Ising star of six spins with a mode that reaches one spin

With Pauli matrices X, Y, Z, and no cut-off on the quanta, whose energy is the unit,
H = h + a†a + gV(a + a†), g = 0.8,
h = 0.5(Z₁ + Z₂ + Z₃ + Z₄ + Z₅ + Z₆) − 0.25(Z₁Z₂ + Z₁Z₃ + Z₁Z₄ + Z₁Z₅ + Z₁Z₆),
V = X₆.
Enclose the lowest energy E.

Bounds, which may include a small safety margin, are rounded outwards (lower ones down, upper ones up). Gaps come from the printed numbers.

h has the lowest level −4.250. With |A|² = A†A, dropping |a + gV|² leaves h − 0.64V² ≥ −4.890, where
V² = 1.
The bound ignores the commutators
C = [h, V] = iY₆ − 0.5iZ₁Y₆,
D = [V, C] = −2Z₆ + Z₁Z₆,
C†C = 1.25 − Z₁.

Eigenstates have ⟨[H, Va]⟩ = ⟨(C − V)a − gV²⟩ = 0. Adding cg times this and its adjoint turns the square into |a + g(1 − c)V − gcC|², and leaves h − g²[(1 + c²)V² − c(1 − c)D + c²C†C]. Its lowest level, a lower bound on E for any c, is at least −4.693 at c = 0.15, −4.667 at 0.2, −4.661 at 0.25, −4.675 at 0.3 and −4.763 at 0.4 (near the best of eleven values tried, 20 ms in all). For c = 0.25 the operator is
h − 0.68V² + 0.12D − 0.04C†C = −0.73 + 0.54Z₁ + 0.5(Z₂ + Z₃ + Z₄ + Z₅) + 0.26Z₆ − 0.25(Z₁Z₂ + Z₁Z₃ + Z₁Z₄ + Z₁Z₅) − 0.13Z₁Z₆.

The adiabatic bound works with the coordinate q = (a + a†)/2 instead. The zero-point energy of an oscillator of frequency κ gives a†a ≥ (1 − κ²)q² − (1 − κ)/2, and what is left can be minimized at each q. The lowest level of h + 1.6qV is concave in q, so it lies above its chords, and its slope is at most 1.6 in size. At q = 0, ±0.2, …, ±1 it is at least −4.251, −4.316, −4.486, −4.719, −4.984, −5.268. With κ = 0.4 the worst piece is −3.848 − 1.42q + 0.84q² − 0.3, at q ≈ 0.845, so E ≥ −4.749. A finer and wider grid gives −4.747 at κ = 0.4, and a coherent state at q = 0.65 gives E ≤ −4.359.

Ritz gives −4.484 with 1 quantum, −4.537 with 2 and −4.55327 with 4. From below, E ≥ x if every 64×64 pivot Fₙ = h + n − x − (n + 1)g²VFₙ₊₁⁻¹V is positive, where a completed square shows Fₙ ≥ n/2 for large n. With that and Ritz at 16 quanta, E is in [−4.5536857, −4.5536856] (0.1 s). Relative to the shift from h's level (≈ 0.304) the gaps are 111% (square), 35% (commutator) and 64% (adiabatic).

uncertified means | h | D | C†C
lowest level at c = 0 | −4.25 | 3.00 | 2.25
at c = 0.25 | −4.25 | 3.00 | 2.25
Ritz state, with ⟨a†a⟩ ≈ 0.23 | −4.06 | 2.25 | 2.25

As g varies, with the lower bounds on the left:
g | square | commutator (c) | adiabatic (κ) | E | coherent state
0.2 | −4.290 | −4.276 (0.25) | −4.279 (0.95) | [−4.267, −4.266] | −4.249
0.4 | −4.410 | −4.353 (0.25) | −4.362 (0.8) | [−4.317, −4.316] | −4.249
0.6 | −4.610 | −4.481 (0.25) | −4.513 (0.6) | [−4.408, −4.407] | −4.249
0.8 | −4.890 | −4.661 (0.25) | −4.747 (0.4) | [−4.554, −4.553] | −4.359
1.2 | −5.690 | −5.187 (0.2) | −5.494 (0.15) | [−5.109, −5.108] | −5.037
1.6 | −6.810 | −6.203 (0.1) | −6.591 (0.1) | [−6.128, −6.127] | −6.114